Exactly solvable pieces for the SU(4) Heisenberg model on the Union Jack lattice, J = (1, 1)

SU(4) spins, each with four colours, sit on the infinite Union Jack lattice (the dual of the tiling 4.8²). Its 2D cell has two sites (A, B), and A(1,0) is A shifted by (1,0) cells. Each cell's six bonds form two symmetry classes:
class 1, J₁ = 1: A–A(1,0), A–A(0,1) (making a connected net)
class 2, J₂ = 1: A–B, A–B(1,0), A–B(0,−1), A–B(1,−1) (making a connected net)
H = Σ J Pᵢⱼ counts each bond once, and Pᵢⱼ swaps two sites' colours. Bound the ground-state energy per site, e.

Decimal bounds are rounded outwards (lower ones down, upper ones up). Gaps and percentages come from the printed numbers.

Let pₖ be the mean of ⟨P⟩ over class k. The classes have 1 and 2 bonds per site, so e = p₁ + 2p₂. An operator inequality on a small piece, averaged over its symmetry copies, constrains p₁ and p₂ in any state. Minimizing e under such constraints gives a lower bound. A piece's sites are numbered as listed. The sum C of all swaps within a set equals Σ (column − row) over the boxes of its Young diagram, which has at most four rows, and subsets' diagrams combine by the Littlewood–Richardson rule. Diagrams are given by row lengths, in the order of the C terms.

Single bonds allow −1 ≤ p₁, p₂ ≤ 1, so e ≥ −3, with the optimum p = (−1, −1).

Stars.
(a) On the four-arm star {A, B, B(1,0), B(0,−1), B(1,−1)}, P₁₂+P₁₃+P₁₄+P₁₅ = C(1…5) − C(2…5) has minimum −3, at [2,1³] [2,1,1] (C = −5, −2), and next −2, for example at [2,2,1] [2,2] (C = −2, 0). Its four bonds of class 2 give 4p₂ ≥ −3, which the last optimum's −4 violates.
(b) On the eight-arm star {A, B, A(1,0), A(−1,0), A(0,1), A(0,−1), B(1,0), B(0,−1), B(1,−1)}, P₁₂+P₁₃+P₁₄+P₁₅+P₁₆+P₁₇+P₁₈+P₁₉ = C(1…9) − C(2…9) has minimum −3, at [3,3,2,1] [3,3,2] (C = −3, 0), [4,2,2,1] [4,2,2] (C = −1, 2), [4,3,1,1] [4,3,1] (C = 1, 4) and others, and next −2. Its bonds 1–3, 1–4, 1–5, 1–6 (class 1) and 1–2, 1–7, 1–8, 1–9 (class 2) give 4p₁ + 4p₂ ≥ −3, which the last optimum's −8 violates.
By (a) and (b), e = (1/4)(4p₂) + (1/4)(4p₁ + 4p₂) ≥ −3/4 − 3/4 = −3/2, now at p = (0, −3/4).

Simplices gain nothing, as p = (0, −3/4) still satisfies the one inequality kept for these pieces: p₁ + 2p₂ ≥ −3, from equal weights on the triangle {A, B, A(0,1)}.

Complete multipartite pieces.
(c) On the square pyramid {B(1,0), A, A(1,1), A(1,0), A(0,1)}, P₁₂+P₁₃+P₁₄+P₁₅+P₂₄+P₂₅+P₃₄+P₃₅ = C(1…5) − C(4,5) − C(2,3) has minimum −5, at [2,1³] [2] [1,1] (C = −5, 1, −1), up to swapping like groups of sites, and next −4, at [2,2,1] [2] [2] (C = −2, 1, 1). Its bonds 2–4, 2–5, 3–4, 3–5 (class 1) and 1–2, 1–3, 1–4, 1–5 (class 2) give 4p₁ + 4p₂ ≥ −5, which the last optimum's −3 satisfies.
They gain nothing, as p = (0, −3/4) still satisfies all 4 inequalities kept for these pieces. The others aren't listed here.

Pieces with weighted inner bonds gain nothing, as p = (0, −3/4) still satisfies all 32 inequalities kept for these pieces, which aren't listed here.

Trial states give upper bounds.
A group of n sites, antisymmetrized in n colours, has P = −1 inside. Between groups of n and m sites with s colours in common, ⟨P⟩ = s/(nm).
Colour {A, B(1,0)} with 1,2 and {B, A(−1,0)} with 3,4, and repeat by (1,1) and (1,−1). Then p₁ = 0 and p₂ = (2 × (−1) + 4 × 0 + 2 × 1/2)/8 = −1/8, so e ≤ −1/4 = −0.25.
Colour {A, B, A(−1,0), B(0,−1)} with 1,2,3,4, and repeat by (1,1) and (1,−1). Then p₁ = (−1 + 3 × 1/4)/4 = −1/16 and p₂ = (4 × (−1) + 4 × 1/4)/8 = −3/8, so e ≤ −13/16 = −0.8125.
Random colours have e = 3/4, and the second state gains 25/16 on that.

Each row keeps the pieces above it, except in the last column. Gaps run from the exact fractions above to the −13/16 of the second state, relative to that gain.
pieces added | inequalities kept for these pieces (the strongest for each left side) | e ≥ | gap | e ≥ from these and single bonds
single bonds | 4 | −3.0000 | 140% | −3.0000
stars | 7 | −1.5000 | 44% | −1.5000
simplices | 1 | −1.5000 | 44% | −3.0000
complete multipartite pieces | 4 | −1.5000 | 44% | −2.2500
pieces with weighted inner bonds | 32 | −1.5000 | 44% | −2.1667
The last column also rests on:
  −p₁ + 4p₂ ≥ −3, from weights 2 (1–2, 1–3) and −1 (2–3) on the triangle {B, A, A(−1,0)}
  8p₁ + 4p₂ ≥ −7, from weights 2 (2–4, 2–5, 3–4, 3–5) and 1 (1–2, 1–3, 1–4, 1–5) on the square pyramid {B, A, A(−1,1), A(−1,0), A(0,1)}
  for complete multipartite pieces, e = p₂ + (1/4)(4p₁ + 4p₂) ≥ −1 − 5/4 = −9/4
  for pieces with weighted inner bonds, e = (1/3)(−p₁ + 4p₂) + (1/6)(8p₁ + 4p₂) ≥ −1 − 7/6 = −13/6
Of the inequalities kept in all rows together, 38 aren't printed above, as no bound in the table needs them.

So −1.5000 ≤ e ≤ −0.8125. The second state leaves slack 3/2 in (a) and 5/4 in (b). Multiplied by 1/4 and 1/4, that is 55% and 45% of the gap of 11/16. With e ≤ −13/16, single bonds and the lettered inequalities force −0.688 ≤ p₁ ≤ 0.688; −0.750 ≤ p₂ ≤ −0.062. Separable pairs have p₂ ≥ 0, so there are entangled bonds in class 2.

Varying J₂ alone also uses:
  4p₁ ≥ −3, from equal weights on the four-arm star {A, A(1,0), A(−1,0), A(0,1), A(0,−1)}
The bound is then a broken line:
J₂ | optimal p | e ≥
0 to 1/2 | (−3/4, 0) | −3/4
1/2 to 2 | (0, −3/4) | −(3/2)J₂